Uncertainty principles compared for a linear-plus-quartic potential on the half-line

A particle on the half-line x > 0, with ψ(0) = 0, has H = −d²/dx² + V with V = 2x⁴ + x/2 (ħ²/2m = 1). E₀ is its lowest energy. Find which inequalities for the kinetic energy T bound E₀, and how well.

Bounds are rounded outwards (lower ones down, upper ones up). Gaps and percentages come from the rounded numbers as printed.

Writing ψ = xf(x) makes f a radial function in 3 dimensions, with ∇²f = f″ + 2f′/x and weight x².

The radial field x^q has divergence (q + 2)x^(q − 1), so Cauchy–Schwarz gives 4T⟨x^(2q)⟩ ≥ (q + 2)²⟨x^(q − 1)⟩². The power means ⟨x^k⟩^(1/k) grow with k.

Hardy, q = −1. T ≥ (1/4)⟨1/x²⟩, so H ≥ U = 2x⁴ + x/2 + 1/(4x²), and
  x²(U − 6/5) = 2x⁶ + x³/2 − 6x²/5 + 1/4 = (x − 3/5)²(2x⁴ + 12x³/5 + 54x²/25 + 557x/250 + 25/36) + 7x²/4500 + 293x/9375 ≥ 0
gives E₀ ≥ 6/5 = 1.2.

Coulomb, q = 0. With s = 1/⟨1/x⟩, T ≥ 1/s², while ⟨x⁴⟩ ≥ s⁴ and ⟨x⟩ ≥ s. So ⟨H⟩ ≥ F = 2s⁴ + s/2 + 1/s², and
  s²(F − 27/10) = 2s⁶ + s³/2 − 27s²/10 + 1 = (s − 3/4)²(2s⁴ + 3s³ + 27s²/8 + 31s/8 + 507/928) + (12393/18560)(s − 55/54)² ≥ 0
gives E₀ ≥ 27/10 = 2.7.

Intermediate, q = 1/2. With s = ⟨x⟩, ⟨1/√x⟩² ≥ 1/s and T ≥ 25/(16s²), while ⟨x⁴⟩ ≥ s⁴ and ⟨x⟩ = s. So ⟨H⟩ ≥ F = 2s⁴ + s/2 + 25/(16s²), and
  s²(F − 29/8) = 2s⁶ + s³/2 − 29s²/8 + 25/16 = (s − 5/6)²(2s⁴ + 10s³/3 + 25s²/6 + 277s/54 + 503/2592) + (529/288)(s − 365/414)² ≥ 0
gives E₀ ≥ 29/8 = 3.625.

Heisenberg, q = 1. With s = √⟨x²⟩, T ≥ 9/(4s²). But ⟨x⟩ ≤ s points the wrong way for x/2, so the minimum of 2s⁴ + s/2 + 9/(4s²), about 4.540, is not shown to be a bound.

Upper bound. The mean energy of any trial state is at least E₀. The state f = e^(−a²x²/2) has ⟨xⁿ⁺²⟩/⟨xⁿ⟩ = (n + 3)/(2a²) and ⟨x⟩ = 2/(√π·a), and kinetic energy 3a²/2. So ⟨H⟩ = 3a²/2 + 15/(2a⁴) + 1/(√π·a), which has a minimum near a = 1.48, and a = 3/2 gives E₀ ≤ 27/8 + 40/27 + 2/(3√π) < 5.233.

So 3.625 ≤ E₀ ≤ 5.233, a gap of 31% of the zero-point energy. Numerically (uncertified) E₀ ≈ 5.1782. On the same scale the lower bounds 1.200, 2.700 and 3.625 miss it by 77%, 48% and 30%, and the upper by 1.1%.